Bose–Hubbard model on the zigzag chain at filling 3

Each site of the infinite zigzag chain (short bonds join i to i + 1, and long bonds i to i + 2) holds any number of bosons, n = b†b. A site has 2 short bonds and 2 long bonds.
H = −Σ_short K_ij − ¼ Σ_long K_ij + Σ u_i, with K_ij = b_i†b_j + h.c. and u = 8n(n − 1).
Bound e, the lowest energy per site at mean density ⟨n⟩ = 3.

Bounds and percentage ranges are rounded outwards (lower ends down, upper ends up). Gaps and other percentages come from the printed numbers.

Anderson's bound writes H as a sum of overlapping cluster Hamiltonians h, each at least its lowest level. A chemical potential handles the density: replacing u by v = u − 34n shifts e by −102. Each h conserves N = Σ n, so small N can be diagonalized (levels at or near the minimum are rounded down, to certified floors). For the tail of large N, h is bounded by a sum of one-site floors, since ±K_ij ≤ n_i + n_j.
A short bond has h = −K₁₂ + 0.4(v₁ + v₂). On |3, 3⟩, |4, 2⟩, |5, 1⟩, |6, 0⟩ (symmetrized) it is [−43.2, −2√6, 0, 0; −2√6, −36.8, −√10, 0; 0, −√10, −17.6, −√6; 0, 0, −√6, 14.4]. For N = 0…6 the lowest levels are 0, −14.6, −27.774, −36.6, −43.14, −45.895, −45.9337. For whole n the floor is 3.2n² − 17.8n ≥ 5n − 40 on each end, so h ≥ 5N − 80, which is at least −45 from N = 7 on.
A long bond has 1/4 times the h of a short bond.
So e ≥ 102 − 45.9337 − 11.4835 ≥ 44.582.

For the star of bonds around a site, let h be 0.64u − 24.5n at the centre, plus the mean of 0.32u − 12.3n − K over its 2 short neighbours, plus the mean of 0.04u − 1.6n − 0.25K over its 2 long neighbours. For N = 0…18 the lowest levels are 0, −24.529, −38.887, −45.644, −51.909, −56.941, −60.861, −63.931, −65.544, −66.527, −67.385, −68.117, −68.679, −69.119, −69.385, −69.5227, −69.496, −69.335, −69.023, and none is below −68.572 from there to N = 24. For whole n the floor is 5.12n² − 30.87n ≥ n − 49.53 on the centre, 1.28n² − 7.93n ≥ n − 15.27 on each of 2 tips and 0.16n² − 1.085n ≥ n − 6.755 on each of 2 tips, so h ≥ N − 93.58, which is at least −68.58 from N = 25 on. The stars add up to H with u replaced by u − 38.4n, so e ≥ 115.2 − 69.5227 ≥ 45.677.

Trial states bound e from above. The best Gutzwiller product of one-site states that was found has probabilities P(0), P(1), … ≈ <0.001, 0.003, 0.157, 0.683, 0.152, 0.005, <0.001, … with |⟨b⟩| = 1.30. From its unrounded amplitudes, on-site energy 50.7262 and hopping −4.2547 give e ≤ 46.472. Products of clusters of 2 sites, holding 1/2 of the short bonds, give 46.322. Matrix-product states of bond dimension 2, 4, 8 and 12 give 46.102, 45.972, 45.953 and 45.951.

In the table, a cluster's bonds first have equal weights within a class, each with its share of its ends. Then each u, n and bond gets its own weight. The chemical potential is optimized for every entry. Sectors up to the listed N are certified one by one, on symmetric states, which hold the lowest level by Perron–Frobenius. A star's rim is the bonds among its tips. Gaps from the reweighted bounds to 45.951 are relative to T = 4.31, the size of the hopping energy in the matrix-product state.
clusters | sites | N ≤ | states in the largest sector | e ≥ (equal) | e ≥ (reweighted) | gap | seconds
bonds | 2, 2 | 24 | 13 | 44.582 | 44.582 | 32% | 0.2
triangles | 3 | 12 | 49 | 45.262 | 45.273 | 16% | 0.2
two triangles on one bond | 4 | 16 | 489 | 45.526 | 45.577 | 8.7% | 0.6
stars | 5 | 24 | 5915 | 45.619 | 45.684 | 6.2% | 5
stars with their rims | 5 | 24 | 10283 | 45.644 | 45.717 | 5.4% | 7
6 consecutive sites | 6 | 28 | 118728 | 45.710 | 45.790 | 3.7% | 140

Once averaged over the lattice's symmetries, a state has the same ⟨n⟩, ⟨u⟩ and ⟨K⟩ throughout each class, and reweighting exploits that. The optimum of the equally weighted 6 consecutive sites has these uncertified averages:
part | averages | its best share of the class's u or K
α: 2 sites of degree 2 | ⟨n⟩ = 3.00, ⟨u⟩ = 49.91 | 0.05
β: 2 sites of degree 3 | ⟨n⟩ = 3.00, ⟨u⟩ = 50.34 | 0.29
γ: 2 sites of degree 4 | ⟨n⟩ = 3.00, ⟨u⟩ = 50.28 | 0.66
2 short bonds α–β | ⟨K⟩ = 3.85 | 0.13
2 long bonds α–γ | ⟨K⟩ = 3.28 | 0.47
2 short bonds β–γ | ⟨K⟩ = 3.65 | 0.50
2 long bonds β–γ | ⟨K⟩ = 3.08 | 0.53
1 short bond γ–γ | ⟨K⟩ = 3.58 | 0.37
After reweighting, ⟨u⟩ = 50.31 on sites, ⟨K⟩ = 3.69 on short bonds and ⟨K⟩ = 3.28 on long bonds. Leaving the weights of n, of u or of the bonds unoptimized gives 45.720, 45.716 or 45.723. With all weights free, also making equivalent sites agree on every P(n) up to n = 6 adds nothing visible. At the reweighted optimum (45.790) the 6-site cluster has N = 18, and P(n) ≈ <0.001, 0.002, 0.134, 0.729, 0.132, 0.003, <0.001, … on a site of degree 4, against <0.001, 0.002, 0.132, 0.734, 0.129, 0.003, <0.001, … in the matrix-product state. Thus 45.790 ≤ e ≤ 45.951, and the Gutzwiller bound is too high by 12% to 16% of T.

With the hopping scaled by s, using reweighted two triangles on one bond:
s | e ≥ | Gutzwiller e ≤ | its largest |⟨b⟩|
1/4 | 47.877 | 48.000 | 0
1/2 | 47.439 | 47.984 | 0.56
3/4 | 46.646 | 47.425 | 1.14
5/4 | 44.334 | 45.333 | 1.39
3/2 | 42.983 | 44.082 | 1.44
2 | 40.080 | 41.366 | 1.50
As e is concave in s, the true hopping energy at s = 1 is at least (40.08 − 45.951)/1 = −5.871 and at most (45.951 − 47.439)/0.5 = −2.976.